Density-matrix bounds for singlet nitroxyl (HNO) as O–N–H bends, (10e, 8o)

The model geometry, chosen for the singlet, is Cs, with these bond lengths in Å: N–O 1.19; N–H 1.07. Angle: H–N–O 109°. From there the angle O–N–H is set to θ = 105°, 120°, 135°, 150° and 165°. At each point H is the Coulomb Hamiltonian of 10 electrons in the 8 natural orbitals of a ¹A′ CASSCF/cc-pVDZ solution, with 3 inner orbitals (3 a′) kept full. This finite model is defined by its integrals in double precision, and its lower bounds say nothing about the continuum.

Orbitals at 105° (Cs labels; main atomic weights):
1 (a′): in-plane π(N–O); O 2p 51%, N 2s 29%
2 (a′): nonbonding; O 2p 49%, N 2s 41%
3 (a′): σ(N–O, N–H); N 2p 52%, O 2p 33%
4 (a′): σ(N–O, N–H); N 2p 48%, H 1s 27%
5 (a″): π(N–O); O 2p 57%, N 2p 43%
6 (a″): π*(N–O); N 2p 57%, O 2p 42%
7 (a′): σ*(N–H); H 1s 54%, N 2p 32%
8 (a′): σ*(N–O); N 2p 37%, O 2p 31%

E(θ) is H's lowest singlet eigenvalue, in millihartree (mEh) from −129.795 hartree. The correlation energy will mean its depth below the restricted Hartree–Fock solution of H that is reached from Φ, the closed-shell determinant of these orbitals with most weight in that state. How do the lower bounds hold up along this path, and do MP2 or coupled cluster fall below them?

Energy bounds are rounded outwards (lower ones down, upper ones up), and MP2, CCSD and CCSD(T) energies towards E. The bounds' gaps, and the percentages that follow, come from the printed numbers.

⟨H⟩ is linear in the one- and two-electron density matrices (the moments), so its minimum under conditions that every state obeys is a lower bound, here certified in interval arithmetic. The minimizing moments are called the optimum. With annihilators a, occupations n = a†a and their total N, ⟨B†B⟩ ≥ 0 for any linear combination B of monomials aa (D), a†a† (Q) or a†a (G). For aaa (T1) or a†aa (T2), the three-electron terms cancel in ⟨B†B + BB†⟩ ≥ 0. The moments are spin-invariant, and obey the sum rules ⟨X(N − 10)⟩ = ⟨XS_z⟩ = 0 for X = 1 or a†a.

Full CI gives the trial state Ψ (¹A′), which is numerically exact, so the gaps below are the lower bounds' own slack.
θ | natural occupations | weight of Φ | correlation energy | E ≤
105° | 2.00 1.99 1.97 1.97 1.92 0.09 0.03 0.03 | 0.93 | 133 | −134.077
120° | 2.00 1.99 1.97 1.97 1.92 0.09 0.03 0.03 | 0.92 | 134 | −129.191
135° | 2.00 1.99 1.97 1.97 1.91 0.09 0.04 0.03 | 0.92 | 135 | −104.391
150° | 2.00 1.98 1.97 1.97 1.91 0.10 0.04 0.02 | 0.92 | 135 | −66.335
165° | 2.00 1.99 1.97 1.97 1.91 0.10 0.04 0.02 | 0.92 | 130 | −25.352

Lower bounds, with each gap as a share of the correlation energy:
θ | DQ | DQG | DQG+T1 | DQG+T1+T2
105° | −703 (428%) | −147.75 (10%) | −142.47 (6.3%) | −134.685 (0.46%)
120° | −726 (445%) | −143.90 (11%) | −138.32 (6.8%) | −129.835 (0.48%)
135° | −718 (455%) | −119.69 (11%) | −114.17 (7.2%) | −105.078 (0.51%)
150° | −684 (458%) | −82.08 (12%) | −76.62 (7.6%) | −67.062 (0.54%)
165° | −592 (436%) | −40.81 (12%) | −35.20 (7.6%) | −26.056 (0.54%)
mean seconds | 0.2 | 0.4 | 0.9 | 7.6

Next is the DQG optimum, uncertified. An eigenvalue is the least value of a condition's mean square over B with coefficients of norm 1 (– if above −10⁻⁵).
θ | DQG gap | largest difference from Ψ's occupations | T1 eigenvalue | T2 eigenvalue | gap closed by T1
105° | 13.673 | 0.029 | −0.0061 | −0.010 | 39%
120° | 14.709 | 0.032 | −0.0064 | −0.013 | 38%
135° | 15.299 | 0.036 | −0.0066 | −0.013 | 36%
150° | 15.745 | 0.040 | −0.0065 | −0.012 | 35%
165° | 15.458 | 0.036 | −0.0065 | −0.012 | 36%

At 105°, Ψ has the leading weights |22222000⟩ 0.925, |22220200⟩ 0.032, |22121101⟩ 0.0070 (digits are occupations of that point's natural orbitals, in order). The DQG optimum violates T1, for example on orbitals 2 [nonbonding], 3, 4 [σ(N–O, N–H)], 7 [σ*(N–H)] and 8 [σ*(N–O)]. Take B₁ = a₈↑a₄↑a₂↑ and B₂ = a₇↑a₄↑a₃↑ (braces are anticommutators).
rounded mean of | Ψ | DQG
{B₁†, B₁} = n₂↑n₄↑n₈↑ + (1−n₂↑)(1−n₄↑)(1−n₈↑) = 1 − n₂↑ − n₄↑ − n₈↑ + n₂↑n₄↑ + n₂↑n₈↑ + n₄↑n₈↑ | 0.0080 | 0.0082
{B₂†, B₂} = n₃↑n₄↑n₇↑ + (1−n₃↑)(1−n₄↑)(1−n₇↑) | 0.0029 | 0.0004
{B₁†, B₂} = [n₄↑ + (1−n₄↑)]a†₂↑a†₈↑a₇↑a₃↑ = a†₂↑a†₈↑a₇↑a₃↑ | −0.0033 | −0.0049
In the last column the cross term's size exceeds the Cauchy–Schwarz limit √(0.0082×0.0004) = 0.0018. For B = B₁ + 2B₂, ⟨B†B + BB†⟩ = 0.0082 + 4×0.0004 − 4×0.0049 = −0.0098, against 0.0064 in Ψ. Alone, this 2×2 block gives E ≥ −147.46, closing 2.1% of the gap.

That optimum also violates T2, for example on orbitals 3, 4 [σ(N–O, N–H)], 6 [π*(N–O)] and 8 [σ*(N–O)]. Take B₁ = a†₆↓a₈↑a₄↑ and B₂ = a†₆↓a₈↑a₃↑.
rounded mean of | Ψ | DQG
{B₁†, B₁} = n₄↑(1−n₆↓)n₈↑ + (1−n₄↑)n₆↓(1−n₈↑) = n₆↓ − n₄↑n₆↓ + n₄↑n₈↑ − n₆↓n₈↑ | 0.0060 | 0.0056
{B₂†, B₂} = n₃↑(1−n₆↓)n₈↑ + (1−n₃↑)n₆↓(1−n₈↑) | 0.0049 | 0.0041
{B₁†, B₂} = [(1−n₆↓)n₈↑ − n₆↓(1−n₈↑)]a†₄↑a₃↑ = −(n₆↓ − n₈↑)a†₄↑a₃↑ | −0.0041 | −0.0063
In the last column the cross term's size exceeds the Cauchy–Schwarz limit √(0.0056×0.0041) = 0.0048. For B = B₁ + B₂, ⟨B†B + BB†⟩ = 0.0056 + 0.0041 − 2×0.0063 = −0.0029, against 0.0027 in Ψ. Alone, this 2×2 block gives E ≥ −147.71, closing 0.3% of the gap.

At 150°, where the DQG gap is largest in mEh, Ψ has the leading weights |22222000⟩ 0.920, |22220200⟩ 0.032, |22202020⟩ 0.0070. The DQG optimum violates T1, for example on orbitals 2 [mixed], 4 [σ(N–H)] and 7, 8 [σ*(N–O, N–H)]. Take B₁ = a₇↑a₄↑a₂↑ and B₂ = a₈↑a₄↑a₂↑.
rounded mean of | Ψ | DQG
{B₁†, B₁} = n₂↑n₄↑n₇↑ + (1−n₂↑)(1−n₄↑)(1−n₇↑) = 1 − n₂↑ − n₄↑ − n₇↑ + n₂↑n₄↑ + n₂↑n₇↑ + n₄↑n₇↑ | 0.0083 | 0.0072
{B₂†, B₂} = n₂↑n₄↑n₈↑ + (1−n₂↑)(1−n₄↑)(1−n₈↑) | 0.0063 | 0.0060
{B₁†, B₂} = [n₂↑n₄↑ − (1−n₂↑)(1−n₄↑)]a†₇↑a₈↑ = −(1 − n₂↑ − n₄↑)a†₇↑a₈↑ | 0.0054 | 0.0084
In the last column the cross term's size exceeds the Cauchy–Schwarz limit √(0.0072×0.0060) = 0.0066. For B = B₁ − B₂, ⟨B†B + BB†⟩ = 0.0072 + 0.0060 − 2×0.0084 = −0.0036, against 0.0038 in Ψ. Alone, this 2×2 block gives E ≥ −81.88, closing 1.3% of the gap.

That optimum also violates T2, for example on orbitals 3 [σ(N–O)], 4 [σ(N–H)], 6 [π*(N–O)] and 7, 8 [σ*(N–O, N–H)]. Take B₁ = a†₆↓a₈↑a₄↑, B₂ = a†₆↓a₇↑a₃↑ and B₃ = a†₆↓a₈↑a₃↑.
rounded mean of | Ψ | DQG
{B₁†, B₁} = n₄↑(1−n₆↓)n₈↑ + (1−n₄↑)n₆↓(1−n₈↑) = n₆↓ − n₄↑n₆↓ + n₄↑n₈↑ − n₆↓n₈↑ | 0.0075 | 0.0108
{B₂†, B₂} = n₃↑(1−n₆↓)n₇↑ + (1−n₃↑)n₆↓(1−n₇↑) | 0.0136 | 0.0071
{B₃†, B₃} = n₃↑(1−n₆↓)n₈↑ + (1−n₃↑)n₆↓(1−n₈↑) | 0.0074 | 0.0049
{B₁†, B₂} = [(1−n₆↓) + n₆↓]a†₄↑a†₈↑a₇↑a₃↑ = a†₄↑a†₈↑a₇↑a₃↑ | −0.0024 | −0.0021
{B₁†, B₃} = [(1−n₆↓)n₈↑ − n₆↓(1−n₈↑)]a†₄↑a₃↑ = −(n₆↓ − n₈↑)a†₄↑a₃↑ | −0.0011 | −0.0048
{B₂†, B₃} = [n₃↑(1−n₆↓) − (1−n₃↑)n₆↓]a†₇↑a₈↑ = (n₃↑ − n₆↓)a†₇↑a₈↑ | −0.0069 | −0.0044
For B = B₁ + B₂ + 2B₃, the last column gives ⟨B†B + BB†⟩ = 0.0108 + 0.0071 + 4×0.0049 − 2×0.0021 − 4×0.0048 − 4×0.0044 = −0.0035, against 0.0139 in Ψ. Alone, this 3×3 block gains next to nothing.

At 165°, Ψ has the leading weights |22222000⟩ 0.920, |22220200⟩ 0.033, |22121110⟩ 0.0084. The DQG optimum violates T1, for example on orbitals 2 [mixed], 4 [σ(N–H)] and 7, 8 [σ*(N–O, N–H)]. Take B₁ = a₇↑a₄↑a₂↑ and B₂ = a₈↑a₄↑a₂↑.
rounded mean of | Ψ | DQG
{B₁†, B₁} = n₂↑n₄↑n₇↑ + (1−n₂↑)(1−n₄↑)(1−n₇↑) = 1 − n₂↑ − n₄↑ − n₇↑ + n₂↑n₄↑ + n₂↑n₇↑ + n₄↑n₇↑ | 0.0101 | 0.0094
{B₂†, B₂} = n₂↑n₄↑n₈↑ + (1−n₂↑)(1−n₄↑)(1−n₈↑) | 0.0044 | 0.0039
{B₁†, B₂} = [n₂↑n₄↑ − (1−n₂↑)(1−n₄↑)]a†₇↑a₈↑ = −(1 − n₂↑ − n₄↑)a†₇↑a₈↑ | 0.0052 | 0.0073
In the last column the cross term's size exceeds the Cauchy–Schwarz limit √(0.0094×0.0039) = 0.0061. For B = B₁ − 2B₂, ⟨B†B + BB†⟩ = 0.0094 + 4×0.0039 − 4×0.0073 = −0.0042, against 0.0069 in Ψ. Alone, this 2×2 block, the better of two tried, gives E ≥ −40.75, closing 0.4% of the gap.

MP2, CCSD (iterated from the CISD amplitudes) and CCSD(T) are floating-point values for the same H, on the restricted Hartree–Fock solution that Φ relaxes to.
θ | HOMO–LUMO gap (hartree) | MP2 | CCSD | CCSD(T)
105° | 0.61 | −113.4 | −132.10 | −133.26
120° | 0.60 | −109.2 | −126.9 | −128.34
135° | 0.59 | −84.1 | −102.0 | −103.52
150° | 0.57 | −44.7 | −63.9 | −65.45
165° | 0.55 | −2.0 | −23.2 | −24.49
All the values shown lie above the upper bounds, and so above E.

One point's lower bound and another's upper bound enclose E(165°) − E(105°), which the trial energies put at 108.725.
conditions | at least | at most | width over that
DQG | −40.81 − (−134.077) = 93.267 | −25.352 − (−147.75) = 122.398 | 27%
DQG+T1 | −35.20 − (−134.077) = 98.877 | −25.352 − (−142.47) = 117.118 | 17%
DQG+T1+T2 | −26.056 − (−134.077) = 108.021 | −25.352 − (−134.685) = 109.333 | 1.2%
DQG+T1+T2 proves that 105° is the lowest of these points in this orbital space, whereas DQG+T1 cannot rule out 120°.